Ground-state phase diagram of the hard-core lattice gas on the chain

The infinite chain has a site at every integer x, and R is the distance between two sites. Each site has an occupation n = 0 or 1, and H = Σ V nᵢnⱼ − Σ μ nᵢ, counting each pair once, with couplings labelled by symmetry class. No two particles may form a pair of class 1, 2, 3 or 4.

class | R² | example | pairs per site
1 | 1 | 0 to 1 | 1
2 | 4 | 0 to 2 | 1
3 | 9 | 0 to 3 | 1
4 | 16 | −3 to 1 | 1
5 | 25 | −4 to 1 | 1
7 | 49 | −5 to 2 | 1

Bound the ground-state energy per site, E₀, for all real V₅, V₇ and μ.

With spatial averages θ = ⟨n⟩ and P = ⟨nᵢnⱼ⟩, the energy per site is E = −μθ + V₅P₅ + V₇P₇. An inequality that holds in every state of a small cluster can be averaged over all the cluster's symmetry images. That makes it a linear constraint on these moments in any configuration, periodic or not. Below, a, b, c, … are the values on a cluster's sites, in order, and brackets give the classes of their pairs.

On the straight row a at −5, b at 0, c at 2 [bc excluded; ab in class 5; ac in 7], the integer N = b+c−a has ⟨N⟩ = θ and ⟨N²⟩ = 3θ − 2P₅ − 2P₇, so N(N−1) ≥ 0 gives L₁ = θ − P₅ − P₇ ≥ 0.
On the straight row a at −3, b at −2, c at −1, d at 0, e at 1, f at 2, g at 3, k at 4, add these lines, whose means follow the arrows:
  −(b + c + d + e + f + g) → −6θ
  bg → P₅
  −ak → −P₇
Over 15 allowed states the least sum is −1, so L₂ = 1 − 6θ + P₅ − P₇ ≥ 0.

These, with the obvious P₅ ≥ 0 and P₇ ≥ 0, enclose a polytope with 4 vertices. As E is linear, its least value at a vertex bounds E₀ from below.

vertex | k with Lₖ = 0 | θ | P₅ | P₇ | E
I | 1 | 0 | 0 | 0 | 0
II | 1, 2 | 1/5 | 1/5 | 0 | (V₅ − μ)/5
III | 2 | 1/6 | 0 | 0 | −μ/6
IV | 1, 2 | 1/7 | 0 | 1/7 | (V₇ − μ)/7

Periodic structures realize these:
I: the empty lattice.
II: particles only where x ≡ 0 mod 5 (5-site cell).
III: particles only where x ≡ 0 mod 6 (6-site cell).
IV: particles only where x ≡ 0 mod 7 (7-site cell).

As all 4 are realized, the bound is always exact. A realized vertex is a ground state wherever no adjacent vertex (in brackets) is lower:
I: V₅ ≥ μ (II), μ ≤ 0 (III), V₇ ≥ μ (IV).
II: μ ≥ V₅ (I), μ ≥ 6V₅ (III), 5V₇ + 2μ ≥ 7V₅ (IV).
III: μ ≥ 0 (I), 6V₅ ≥ μ (II), 6V₇ + μ ≥ 0 (IV).
IV: μ ≥ V₇ (I), 7V₅ ≥ 5V₇ + 2μ (II), 6V₇ + μ ≤ 0 (III).

The last table starts from the box in which each moment has its own range, and admits the Lₖ by cluster size. It counts the region's vertices and those that a structure realizes. The searches whose results were kept took 0.09 s, with candidate clusters and inequalities already listed.

inequalities | vertices | realized | relative volume
none | 8 | 1 | 1260
up to 3 sites | 4 | 1 | 210
up to 8 sites | 4 | 4 | 1.00